Two-dimensional Be₂⁷⁺ at a bond length of 0.1, odd in z: from a local energy fitted at a few configurations to a proof

An electron moves in the xz plane around two fixed nuclei on the z axis: A, of charge 4, at z = −0.05, and B, of charge 4, at z = 0.05. Its distances are a from A and b from B. E is the lowest level that is odd in z. In atomic units, without the constant Coulomb energy between A and B,
  H = −∇²/2 + V, with V = −4/a − 4/b.
A large variational calculation gives E ≈ −17.6372 (computed), and the continuum for this symmetry starts at 0. The task is to prove a lower bound without a basis set.

Use the elliptic coordinates λ = 10(a + b) and μ = 10(a − b), and let p = λ² − μ², so that λ ≥ 1, −1 ≤ μ ≤ 1 and V = −160λ/p. The lowest state is unique and has no nodes beyond those that its symmetry forces, so it is χ times a function of λ and μ that is even in μ, where χ = z. As ∇²χ = 0, ∇²(χf) = χΔf, where Δf = ∇²f + 2∇χ·∇f/χ. Then
  |∇λ|² = 400(λ² − 1)/p, |∇μ|² = 400(1 − μ²)/p, ∇λ·∇μ = 0, Δλ = 1200λ/p − 800/(λp), Δμ = 800/(μp) − 1200μ/p.

The local energy of φ = χ exp(−S) is
  W = Hφ/φ = V + ΔS/2 − |∇S|²/2.
For any state ψ of this form, integration by parts gives ⟨ψ|H − W|ψ⟩ = ∫|∇ψ − ψ∇φ/φ|²/2 ≥ 0, so E ≥ inf W (Barta's inequality). Here S must be finite inside the region. It may have cusps, but no kink across a line, which would add a delta function to W. It is easy to choose the coefficients that maximize the lowest W on a sample of configurations, but that proves nothing, since the optimum tends to push W down wherever it is not sampled. So minimize W numerically to find a counterexample, a simple configuration where W is lower, add it to the sample, and optimize again. The coefficients are rounded one at a time, optimizing the rest again. Rounding can lower W a little. The final bound is a round number just below inf W, and its gap to E comes from the printed numbers. Where W can diverge, the constraint is that its leading coefficient is not negative. Limits are for ε → 0⁺.

Take S = αλ + βλ/(2 + λ) + γ/λ + δμ², for which
  W = 400γ(λ² − 1)/(λ³p) + 400γ/(λ³p) − 200(2α + 3γ)/(λp) + 400δ(1 − μ²)/p + 800δ/p + 40(15α − 4)λ/p − 1200δμ²/p − 800δ²μ²(1 − μ²)/p − 400β/(λp(2 + λ)) + 600βλ/(p(2 + λ)) − 400β(λ² − 1)/(p(2 + λ)²) + 400β/(p(2 + λ)²) − 600βλ²/(p(2 + λ)²) + 400βλ(λ² − 1)/(p(2 + λ)³) − 200(λ² − 1)(−γ/λ² + α + β/(2 + λ) − βλ/(2 + λ)²)²/p.
The last three terms of S were picked by scanning about 20 simple ones, with constants sized from the variational wave function. That scan already optimized S over all configurations, and proved E ≥ −17.98 with
  S = 0.2998λ + 0.8λ/(2 + λ) − 0.31/λ − 0.0112μ².
Here the coefficients are found again from a sample, and the known optimum's gap to E sets how finely to round, and when to stop.

Begin with a sample of typical configurations, drawn at random from the variational wave function and moved to the nearest points of a coarse grid:
  λ = 3.5, μ = 0.5 (0.15 from B): W ≈ −46.667 + 165.48α + 6.4327β − 4.7619γ + 66.667δ − (13.693α + 0.90533β − 1.1178γ)² − (3.5355δ)²
  λ = 3.5, μ = 1 (on the axis, 0.13 from B): W ≈ −49.78 + 176.5α + 6.862β − 5.079γ − 35.56δ − (14.14α + 0.935β − 1.154γ)²
  λ = 6, μ = 1 (on the axis, 0.25 from B): W ≈ −27.429 + 100.95α + 1.5923β − 0.95238γ − 11.429δ − (14.142α + 0.44194β − 0.39284γ)²
  λ = 11, μ = 1 (on the axis, 0.50 from B): W ≈ −14.67 + 54.7α + 0.2832β − 0.1515γ − 3.333δ − (14.14α + 0.1674β − 0.1169γ)²
  λ = 2, μ = 1 (on the axis, 0.050 from B): W ≈ −106.67 + 333.33α + 29.167β − 33.333γ − 133.33δ − (14.142α + 1.7678β − 3.5355γ)²

Round 1. The best coefficients for the sample are about δ = −0.15, γ = 5.21, β = 6.55 and α = 0.2115, and the lowest W in it is then −13.64. That is above the computed E, so W must be lower somewhere else.
A counterexample is λ = 1, μ = 1 − ε (at B), where
  εW → 100α + 200β/9 − 100γ − 200δ − 80.
With these coefficients that is −400, so W → −∞. Add it to the sample.

Round 2. The best coefficients for the sample are about δ = −0.011, γ = −0.328, β = 0.66 and α = 0.3042, and the lowest W in it is then −17.57. That is above the computed E, so W must be lower somewhere else.
A counterexample is λ = 1.03, μ = 1 (on the axis, 0.0015 from B), where
  W ≈ −2706.08 + 3770.94α + 792.718β − 3188.42γ − 6568.14δ − (14.1421α + 3.08077β − 13.3303γ)².
With these coefficients that is −32.4. Add it to the sample.

Round 3. The best coefficients for the sample are about δ = −0.011, γ = −0.333, β = 0.66 and α = 0.3045, and the lowest W in it is then −17.59. That is above the computed E, so W must be lower somewhere else.
A counterexample is λ = 1.1, μ = 1 (on the axis, 0.0050 from B), where
  W ≈ −838.095 + 1411.26α + 266.852β − 865.801γ − 1904.76δ − (14.1421α + 2.94321β − 11.6877γ)².
With these coefficients that is −25.82. Add it to the sample.

Round 4. The best coefficients for the sample are about δ = −0.011, γ = −0.346, β = 0.657 and α = 0.3053, and the lowest W in it is then −17.66.
A counterexample is λ = 1.2, μ = 1 (on the axis, 0.010 from B), where
  W ≈ −436.364 + 878.788α + 147.224β − 378.788γ − 909.091δ − (14.1421α + 2.76214β − 9.82093γ)².
With these coefficients that is −21.11. Add it to the sample.

Round 5. The best coefficients for the sample are about δ = −0.0111, γ = −0.36, β = 0.66 and α = 0.3063, and the lowest W in it is then −17.74.
A counterexample is λ = 1/ε + 1, μ = 0 (far away, in the midplane), where
  W → −200α².
With these coefficients that is −18.76. Add it to the sample.

Round 6. The best coefficients for the sample are about δ = −0.0112, γ = −0.31, β = 0.797 and α = 0.29975, and the lowest W in it is then −17.97.
A counterexample is λ = 1.17, μ = 1 (on the axis, 0.0085 from B), where
  W ≈ −507.455 + 976.199α + 169.176β − 463.378γ − 1084.3δ − (14.1421α + 2.81466β − 10.331γ)².
With these coefficients that is −18.01. Add it to the sample.

Round 7. The best coefficients for the sample are about δ = −0.0112, γ = −0.3, β = 0.822 and α = 0.2998, and the lowest W in it is then −17.98.
No configuration is much lower now. With S = 0.2998λ + 0.822λ/(2 + λ) − 0.3/λ − 0.0112μ², the inequality W ≥ −18.02, with its denominators cleared, was verified rigorously for all configurations by Bernstein subdivision. That proves E ≥ −18.02, which leaves a gap of 0.38 to the computed E. This bound is worse than the −17.98 that the scan had already proved. Without rounding, the lowest W in the sample could reach −17.97 (computed). So no coefficients can give more than about that, and the rest of the gap needs more terms.